One electron on the bare nuclei of C₆H₅NO (SMILES O=Cc1ccccn1)

The 13 nuclei of C₆H₅NO are fixed by this idealized Z-matrix, in bohr and degrees:
O1
C2 O1 2.3
C3 C2 2.8 O1 123
C4 C3 2.6 C2 120 O1 0
C5 C4 2.65 C3 118 C2 180
C6 C5 2.65 C4 119 C3 0
C7 C6 2.6 C5 118 C4 0
N8 C7 2.55 C6 124 C5 0
H9 C2 2.1 O1 122 C3 180
H10 C4 2.05 C3 121 C2 0
H11 C5 2.05 C4 120 C3 180
H12 C6 2.05 C5 121 C4 180
H13 C7 2.05 C6 121 C5 180
One nonrelativistic electron in ℝ³ has H = −½Δ − Σ Zᵢ/rᵢ in atomic units. We enclose the deepest levels of this ion, C₆H₅NO⁵⁵⁺.

Bounds are rounded outwards (lower ones down, upper ones up). Percentages come from the printed numbers.

Near a nucleus Z, the other 12 attract by Φ + U₁ + U₂ + …, where the multipole Uₗ has the angular mean square (Mₗrˡ)²/(2l+1), so M₁ is the field. Its 1s level should be near e = −Z²/2 − Φ. Distances are shown rounded, but all sums use them unrounded.
O1: Φ = 6/2.3 + 6/4.49 + 6/5.36 + 6/8.004 + 6/9.45 + 6/8.81 + 7/6.67 + 1/3.85 + 1/4.85 + 1/9.30 + 1/11.5 + 1/10.5 ≈ 8.936, so e ≈ −40.936. The fields, 1.1 from C2, 0.30 from C3, 0.21 from C4, 0.16 from N8 and 8 more, combine to M₁ = 1.98; M₂ = 0.576 and M₃ = 0.220.
C2: Φ = 8/2.3 + 6/2.8 + 6/4.68 + 6/7.09 + 6/7.95 + 6/6.87 + 7/4.53 + 1/2.1 + 1/5.10 + 1/8.75 + 1/10.0 + 1/8.42 ≈ 11.929, so e ≈ −29.929. The fields, 1.5 from O1, 0.77 from C3, 0.34 from N8, 0.27 from C4 and 8 more, combine to M₁ = 1.29; M₂ = 0.769 and M₃ = 0.366.
C3: Φ = 8/4.49 + 6/2.8 + 6/2.6 + 6/4.50 + 6/5.16 + 6/4.34 + 7/2.54 + 1/4.15 + 1/4.06 + 1/6.37 + 1/7.20 + 1/6.15 ≈ 13.812, so e ≈ −31.812. The fields, 1.1 from N8, 0.89 from C4, 0.77 from C2, 0.40 from O1 and 8 more, combine to M₁ = 0.560; M₂ = 0.683 and M₃ = 0.314.
C4: Φ = 8/5.36 + 6/4.68 + 6/2.6 + 6/2.65 + 6/4.57 + 6/5.16 + 7/4.54 + 1/6.49 + 1/2.05 + 1/4.08 + 1/6.44 + 1/7.20 ≈ 12.546, so e ≈ −30.546. The fields, 0.89 from C3, 0.85 from C5, 0.34 from N8, 0.29 from C6 and 8 more, combine to M₁ = 1.46; M₂ = 0.572 and M₃ = 0.241.
C5: Φ = 8/8.004 + 6/7.09 + 2×6/4.50 + 2×6/2.65 + 7/5.27 + 1/8.65 + 2×1/4.10 + 1/2.05 + 1/6.39 ≈ 11.616, so e ≈ −29.616. The fields, 0.85 from C4, 0.85 from C6, 0.30 from C3, 0.30 from C7 and 8 more, combine to M₁ = 1.61; M₂ = 0.513 and M₃ = 0.241.
C6: Φ = 8/9.45 + 6/7.95 + 6/5.16 + 6/4.57 + 6/2.65 + 6/2.6 + 7/4.55 + 1/9.001 + 1/6.44 + 1/4.10 + 1/2.05 + 1/4.06 ≈ 11.435, so e ≈ −29.435. The fields, 0.89 from C7, 0.85 from C5, 0.34 from N8, 0.29 from C4 and 8 more, combine to M₁ = 1.65; M₂ = 0.515 and M₃ = 0.247.
C7: Φ = 8/8.81 + 6/6.87 + 6/4.34 + 6/5.16 + 6/4.50 + 6/2.6 + 7/2.55 + 1/7.36 + 1/7.20 + 1/6.38 + 1/4.06 + 1/2.05 ≈ 11.880, so e ≈ −29.880. The fields, 1.1 from N8, 0.89 from C6, 0.32 from C3, 0.30 from C5 and 8 more, combine to M₁ = 1.69; M₂ = 0.592 and M₃ = 0.285.
N8: Φ = 8/6.67 + 6/4.53 + 6/2.54 + 6/4.54 + 6/5.27 + 6/4.55 + 6/2.55 + 1/4.81 + 1/6.38 + 1/7.32 + 1/6.39 + 1/3.89 ≈ 11.930, so e ≈ −36.430. The fields, 0.93 from C3, 0.92 from C7, 0.29 from C2, 0.29 from C4 and 8 more, combine to M₁ = 1.79; M₂ = 0.587 and M₃ = 0.245.

Cutting space into disjoint balls and their exterior, with Neumann conditions, lowers every level. For a nucleus alone in a ball of radius d, the slopes of hydrogen's regular s and p solutions at Zd give floors, in units of Z²: O (d = 1) has its first two levels above −0.501×64 and −0.159×64; N (d = 0.8) has its first two levels above −0.503×49 and −0.181×49; C (d = 0.9) has its first two levels above −0.504×36 and −0.183×36; H (d = 0.6) has no level under −2.557. In C3's ball the others attract by at most Σ Z/(distance − 0.9) ≈ 8/3.59 + 6/1.9 + 6/1.7 + 6/3.60 + 6/4.26 + 6/3.44 + 7/1.64 + 1/3.25 + 1/3.16 + 1/5.47 + 1/6.30 + 1/5.25, which rounds up to 19.2. The exterior's potential is harmonic, so it is lowest on some ball's surface. For each ball, here are that attraction, the floors under its first two levels, and the floor under the potential on its surface.
ball | others | first | second | surface
O1 | 12.3 | −44.4 | −22.5 | −20.3
C2 | 16.7 | −34.9 | −23.3 | −23.4
C3 | 19.2 | −37.4 | −25.8 | −25.9
C4 | 17.1 | −35.3 | −23.7 | −23.8
C5 | 15.7 | −33.9 | −22.3 | −22.4
C6 | 15.6 | −33.8 | −22.2 | −22.3
C7 | 16.3 | −34.5 | −22.9 | −23.0
N8 | 15.5 | −40.2 | −24.4 | −24.3
H10 (the worst H) | 14.6 | −17.2 | – | −16.3
So at most 8 levels lie under ρ = −25.9, set by C3's surface, and the ground energy is at least −44.4, against −1568 for the united atom.

With that count, Temple's lower bound lies about σ²/(−25.9 − e) under the energy of a trial function with variance σ². A plain 1s has σ² ≈ M₁²/Z² + 9M₂²/2Z⁴ + 45M₃²/Z⁶. The factor 1 + Σ Uₗ(1/(lZ²) + r/((l+1)Z)), over l ≤ L, cancels those multipoles and gains about 9M₁²/4Z⁴ + 15M₂²/2Z⁶ + 525M₃²/8Z⁸.
O1: σ² ≈ 1.98²/64 + 0.576²/910 + 0.220²/5825 ≈ 0.062, and with every remainder bounded it is at most 0.062, costing 0.062/15.0 = 0.0041. Polarizing gains 0.0022 + 9.5×10⁻⁶ + 1.9×10⁻⁷, and leaves σ² ≤ 0.00056, 5.0×10⁻⁵, 3.8×10⁻⁵ for L = 1, 2, 3.
C2: σ² ≈ 1.29²/36 + 0.769²/288 + 0.366²/1037 ≈ 0.048, and with every remainder bounded it is at most 0.050, costing 0.050/4.03 = 0.012. Polarizing gains 0.0029 + 9.5×10⁻⁵ + 5.2×10⁻⁶, and leaves σ² ≤ 0.0024, 0.00030, 0.00012 for L = 1, 2, 3.
C3: σ² ≈ 0.560²/36 + 0.683²/288 + 0.314²/1037 ≈ 0.010, and with every remainder bounded it is at most 0.011, costing 0.011/5.91 = 0.0019. Polarizing gains 0.00054 + 7.5×10⁻⁵ + 3.9×10⁻⁶, and leaves σ² ≤ 0.0019, 0.00013, 1.5×10⁻⁵ for L = 1, 2, 3.
C4: σ² ≈ 1.46²/36 + 0.572²/288 + 0.241²/1037 ≈ 0.060, and with every remainder bounded it is at most 0.061, costing 0.061/4.65 = 0.013. Polarizing gains 0.0037 + 5.3×10⁻⁵ + 2.3×10⁻⁶, and leaves σ² ≤ 0.0016, 0.00021, 0.00014 for L = 1, 2, 3.
C5: σ² ≈ 1.61²/36 + 0.513²/288 + 0.241²/1037 ≈ 0.073, and with every remainder bounded it is at most 0.074, costing 0.074/3.72 = 0.020. Polarizing gains 0.0045 + 4.2×10⁻⁵ + 2.3×10⁻⁶, and leaves σ² ≤ 0.0014, 0.00026, 0.00018 for L = 1, 2, 3.
C6: σ² ≈ 1.65²/36 + 0.515²/288 + 0.247²/1037 ≈ 0.077, and with every remainder bounded it is at most 0.078, costing 0.078/3.54 = 0.022. Polarizing gains 0.0047 + 4.3×10⁻⁵ + 2.4×10⁻⁶, and leaves σ² ≤ 0.0015, 0.00028, 0.00020 for L = 1, 2, 3.
C7: σ² ≈ 1.69²/36 + 0.592²/288 + 0.285²/1037 ≈ 0.081, and with every remainder bounded it is at most 0.082, costing 0.082/3.98 = 0.021. Polarizing gains 0.0050 + 5.6×10⁻⁵ + 3.2×10⁻⁶, and leaves σ² ≤ 0.0018, 0.00034, 0.00023 for L = 1, 2, 3.
N8: σ² ≈ 1.79²/49 + 0.587²/534 + 0.245²/2614 ≈ 0.066, and with every remainder bounded it is at most 0.067, costing 0.067/10.5 = 0.0064. Polarizing gains 0.0030 + 2.2×10⁻⁵ + 6.8×10⁻⁷, and leaves σ² ≤ 0.00078, 0.00011, 7.2×10⁻⁵ for L = 1, 2, 3.

Lehmann's method treats the 8 functions together: if (H−λ)(H−ρ) is negative on the span of m of them, m levels lie between λ and ρ. Terms between sites are bounded by Cauchy–Schwarz. This and Ritz's upper bounds take 1.1 s of interval arithmetic. The table has each level's enclosure without polarization, its widths before rounding as L grows, and the best enclosure.
level | near | L=0 | widths at L=1, 2, 3 | best | width/Φ
1 | O1 | [−40.9402, −40.9360] | 4×10⁻⁵, 3×10⁻⁶, 2×10⁻⁶ | [−40.938186, −40.938183] | 3×10⁻⁵%
2 | N8 | [−36.4359, −36.4295] | 7×10⁻⁵, 9×10⁻⁶, 6×10⁻⁶ | [−36.432588, −36.432581] | 6×10⁻⁵%
3 | C3 | [−31.8134, −31.8115] | 0.0003, 2×10⁻⁵, 3×10⁻⁶ | [−31.812151, −31.812147] | 3×10⁻⁵%
4 | C4 | [−30.560, −30.545] | 0.0003, 4×10⁻⁵, 3×10⁻⁵ | [−30.54971, −30.54967] | 0.0003%
5 | C2 | [−29.942, −29.929] | 0.0006, 7×10⁻⁵, 3×10⁻⁵ | [−29.93206, −29.93202] | 0.0003%
6 | C7 | [−29.901, −29.879] | 0.0004, 8×10⁻⁵, 5×10⁻⁵ | [−29.88480, −29.88474] | 0.0005%
7 | C5 | [−29.636, −29.615] | 0.0004, 7×10⁻⁵, 5×10⁻⁵ | [−29.62042, −29.62037] | 0.0004%
8 | C6 | [−29.457, −29.434] | 0.0004, 8×10⁻⁵, 6×10⁻⁵ | [−29.43939, −29.43932] | 0.0006%

The C levels spread over at least 2.37, from C3 up to C6. To more digits C7's e is in [−29.8797112, −29.8797111], so level 6 lies between 0.00502 and 0.00509 below it. The balls' −44.4 was 8.5% too low.